Ising chain, with J₁, J₂, J₃, K, L and h

An infinite chain has spins σ = ±1. The energy is the sum over i of w = J₁σᵢ₋₁σᵢ + J₂σᵢ₋₂σᵢ + J₃σᵢ₋₃σᵢ + Kσᵢ₋₃σᵢ₋₂σᵢ₋₁σᵢ + Lσᵢ₋₄σᵢ₋₂σᵢ − hσᵢ. Bound the least energy per site, E₀, over all sequences, for (J₁, J₂, J₃, K, L, h) = (4, 2, 3, 1, 2, 6) and (2, 1, 1, 2, 2, 1).

A sequence is a walk v → v′ on 16 states, the last four symbols, and w(x) is the cost of appending x. For any function u, u(v′) − u(v) telescopes, so E₀ ≥ min [w + u(v′) − u(v)] over all steps. Any cycle's mean cost is an upper bound, and the best u reaches the minimum mean cycle.

For (4, 2, 3, 1, 2, 6), no step is cheaper than appending + to +−−−, so E₀ ≥ −4 − 2 − 3 − 1 − 2 − 6 = −18.

v | w(+) | w(−)
++++ | 6 | −6
+++− | −4 | 4
++−+ | −4 | 4
++−− | −10 | 10
+−++ | −2 | 2
+−+− | −8 | 8
+−−+ | −8 | 8
+−−− | −18 | 18
−+++ | 2 | −2
−++− | −8 | 8
−+−+ | 0 | 0
−+−− | −6 | 6
−−++ | −6 | 6
−−+− | −12 | 12
−−−+ | −4 | 4
−−−− | −14 | 14

Write the state as abde. A linear program finds the best polynomial u of each degree.
Karp's algorithm finds the cycle (+++−−), which gives E₀ ≤ −22/5. Gaps are relative to the full range of the energy per site, from the minimum to the maximum mean cycle, 92/5.
Degree 1, 4 coefficients: u = 2e − 2a gives E₀ ≥ −10, a gap of 30%.
Degree 2, 10 coefficients: u = (3b + 9d + 16e − 8ae − be − 9de)/4 gives E₀ ≥ −5, a gap of 3.3%.
Degree 3, 14 coefficients: u = (3a + 6b + 13d + 21e − ab − 10ae − 2bd − 3be − 12de − 2abd)/5 gives E₀ ≥ −22/5. Then no excess Δ = w + u(v′) − u(v) + 22/5 is negative:

v | u | Δ(+) | Δ(−)
++++ | 13/5 | 52/5 | 0
+++− | 21/5 | 0 | 0
++−+ | 19/5 | 0 | 36/5
++−− | −21/5 | 0 | 48/5
+−++ | 17/5 | 28/5 | 16/5
+−+− | 13/5 | 0 | 0
+−−+ | 7/5 | 0 | 36/5
+−−− | −9 | 0 | 88/5
−+++ | 33/5 | 12/5 | 0
−++− | 1/5 | 0 | 8
−+−+ | 31/5 | 8/5 | 4/5
−+−− | −49/5 | 48/5 | 56/5
−−++ | 5 | 0 | 28/5
−−+− | −19/5 | 12/5 | 52/5
−−−+ | 23/5 | 4/5 | 0
−−−− | −69/5 | 44/5 | 92/5

Δ vanishes along ++−− → +−−+ → −−++ → −+++ → +++− → ++−−, which repeats (+++−−), so E₀ = (J₁ − 3J₂ − 3J₃ + K − 3L − h)/5 = −22/5. No other cycle ties. A cheapest fault, …(+++−−) ++++−− (+++−−)…, pays 12/5 on −+++ → ++++. Now vary h ≥ 0 alone. As E₀ is concave, certificates at the crossings and limits (not shown) prove the whole table.

a ground state | E₀ | range
(+−) | −4 | 0 ≤ h ≤ 4
(+++−−) | (−16 − h)/5 | 4 ≤ h ≤ 9
(++++−−) | (−6 − h)/3 | 9 ≤ h ≤ 21/2
(++++−) | (4 − 3h)/5 | 21/2 ≤ h ≤ 28
(+) | 12 − h | h ≥ 28

For (2, 1, 1, 2, 2, 1), no step is cheaper than appending + to +−−−, so E₀ ≥ −2 − 1 − 1 − 2 − 2 − 1 = −9.

v | w(+) | w(−)
++++ | 7 | −7
+++− | −1 | 1
++−+ | −3 | 3
++−− | −3 | 3
+−++ | 1 | −1
+−+− | 1 | −1
+−−+ | −1 | 1
+−−− | −9 | 9
−+++ | 3 | −3
−++− | −5 | 5
−+−+ | 1 | −1
−+−− | 1 | −1
−−++ | −3 | 3
−−+− | −3 | 3
−−−+ | 3 | −3
−−−− | −5 | 5

Karp's algorithm finds the cycle (++−), which gives E₀ ≤ −3. Gaps are relative to the full range, 10.
Degree 1, 4 coefficients: u = (−4a − 3b − 4d − e)/2 gives E₀ ≥ −6, a gap of 30%.
Degree 2, 10 coefficients: u = (2ad − bd − 3de)/2 gives E₀ ≥ −4, a gap of 10%.
Degree 3, 14 coefficients: u = (e + ab − bd − be − 2de − abd − 2abe)/2 gives E₀ ≥ −3. Then no excess Δ = w + u(v′) − u(v) + 3 is negative:

v | u | Δ(+) | Δ(−)
++++ | −5/2 | 10 | 0
+++− | 3/2 | 2 | 4
++−+ | 3/2 | 0 | 4
++−− | 3/2 | 0 | 0
+−++ | 3/2 | 2 | 0
+−+− | −1/2 | 6 | 0
+−−+ | 3/2 | 0 | 4
+−−− | −9/2 | 0 | 16
−+++ | −1/2 | 4 | 2
−++− | −1/2 | 0 | 10
−+−+ | 3/2 | 4 | 0
−+−− | −5/2 | 8 | 0
−−++ | −1/2 | 0 | 6
−−+− | 3/2 | 0 | 2
−−−+ | 3/2 | 4 | 0
−−−− | −1/2 | 0 | 8

Δ vanishes along −++− → ++−+ → +−++ → −++−, which repeats (++−), so E₀ = (3J₃ − J₁ − J₂ − K − 3L − h)/3 = −3. The only other such cycle, (+−+−−−), shares no state with it, so there is no residual entropy. Now vary h ≥ 0 alone.

a ground state | E₀ | range
(+−+−−−) | (h − 10)/3 | 0 ≤ h ≤ 1
(++−) | (−8 − h)/3 | 1 ≤ h ≤ 7
(++++−) | (−4 − 3h)/5 | 7 ≤ h ≤ 22
(+) | 8 − h | h ≥ 22